Stark shift of FPS at 100 kV/cm

Treat FPS as a rigid rotor with principal axes a, b and c, ignoring nuclear spin. Its calculated dipole (B3LYP/def2-TZVPPD) is 0.14 D along the a axis and 0.87 D along the b axis. With no angular momentum about the field, a state is a function of the field's direction n = (x, y, z) in the frame (a, b, c). In GHz, with its rounded rotational constants, a coupling of 0.5034 per D·kV/cm and L = −i n×∇ on the unit sphere,

H = 27.8 L_x² + 4.83 L_y² + 4.11 L_z² − 7x − 43.8y.

Bound its lowest eigenvalue E, and how well 100 kV/cm orients the dipole. All claims are about this model, not about experiment.

Bounds, including derived ones and any figure marked "at least", are rounded outwards (lower ones down, upper ones up), and the field term's minimum is rounded down. Gaps and percentages come from the printed bounds.

The field term alone gives E ≥ −44.3559. To use the kinetic energy, take Barta's bound E ≥ min Hψ/ψ with ψ = exp(k·n). The linear part of this local energy is (8.94k_x − 7)x + (31.91k_y − 43.8)y, when k_z = 0, and the rest is −27.8(n×k)_x² − 4.83(n×k)_y² − 4.11(n×k)_z². Cancelling the linear part, with k ≈ (0.783, 1.37, 0), proves E ≥ −55.4, worse than before. The better choice k = (0.2, 0.73, 0) has

Hψ/ψ ≈ −5.212x − 20.506y − 2.19x² + 1.2xy − 0.164y² − 15.008z².

Add 15.01(x² + y² + z² − 1), which is zero, and complete the squares:

12.82(x + 0.04681y − 0.2033)² + 14.82(y − 0.6837)² + 0.00218z² − 22.466.

Done in exact fractions, this gives E ≥ −22.47.

From above, k = (0.4, 1.05, 0) has |⟨n⟩| = coth 2|k| − 1/(2|k|) = 0.577600, with |k| = 1.12361, and energy (0.577600/1.12361)(4.47·0.4² + 15.955·1.05² − 7·0.4 − 43.8·1.05). Hence E ≤ −15.67.

For a convergent ladder, keep the spherical harmonics up to J, and within the rest replace the field term by its minimum, about −44.3559. That lowers H and leaves only shell J + 1 coupled; higher shells lie above 4.11(J + 2)(J + 3) − 44.3559. At J = 0 the coupled levels solve E = −7²/[3(−35.42 − E)] − 43.8²/[3(−12.45 − E)], the rest of shell 1 lies at −11.73, and the bound is the least of all these.

J | lower | Ritz (upper) | gap/|E| | time
0 | −37 | 0 | 228% | 4 ms
1 | −23.3 | −14.4 | 55% | 5 ms
2 | −16.37 | −16.09 | 1.7% | 4 ms
3 | −16.2237 | −16.2165 | 0.044% | 6 ms
4 | −16.22120 | −16.22107 | 0.00080% | 8 ms
5 | −16.221163 | −16.221161 | 1.2×10⁻⁵% | 8 ms

So the exponentials miss E by 39% from below and 3.4% from above, and the ladder passes them at J = 2 and J = 2. Second-order perturbation theory, −(7²/8.94 + 43.8²/31.91)/3 = −21.87, is too low by at least 5.6. Harmonic libration about the field, with quanta 19.09 and 49.15, gives half their sum less 44.3559, or −10.24, too high by at least 5.9. Taken alone, the dipole along a gives [−1.6181, −1.6180] and the dipole along b gives [−15.564, −15.563]; their sum is too low by at least 0.95.

E is concave in the field, and its slope against the relative field is −√(7² + 43.8²)⟨cos⟩, for the angle between dipole and field. At 99 and 101 kV/cm it is at least −15.9603 and −16.4832, against at most −16.2211 midway. So (−15.9603 + 16.2211)/0.01 ≤ √(7² + 43.8²)⟨cos⟩ ≤ (−16.2211 + 16.4832)/0.01, and for FPS ⟨cos⟩ lies in [0.5879, 0.5910]. The last Ritz state has ⟨n⟩ = (0.185, 0.567, 0), uncertified, for a dipole along (0.158, 0.987, 0). The next eigenvalue of this H, 8.94 above E without a field, lies in [−0.041152, −0.041130] by the last row's matrices, which is 16.1800 to 16.1801 above it.

Gaps and ratios use the printed bounds unless stated. Intermediate decimals and uncertified values are each rounded from full precision, but the libration estimate uses the printed ones. The comparisons with E use the table's best bounds, which are tighter than the worked exponentials'.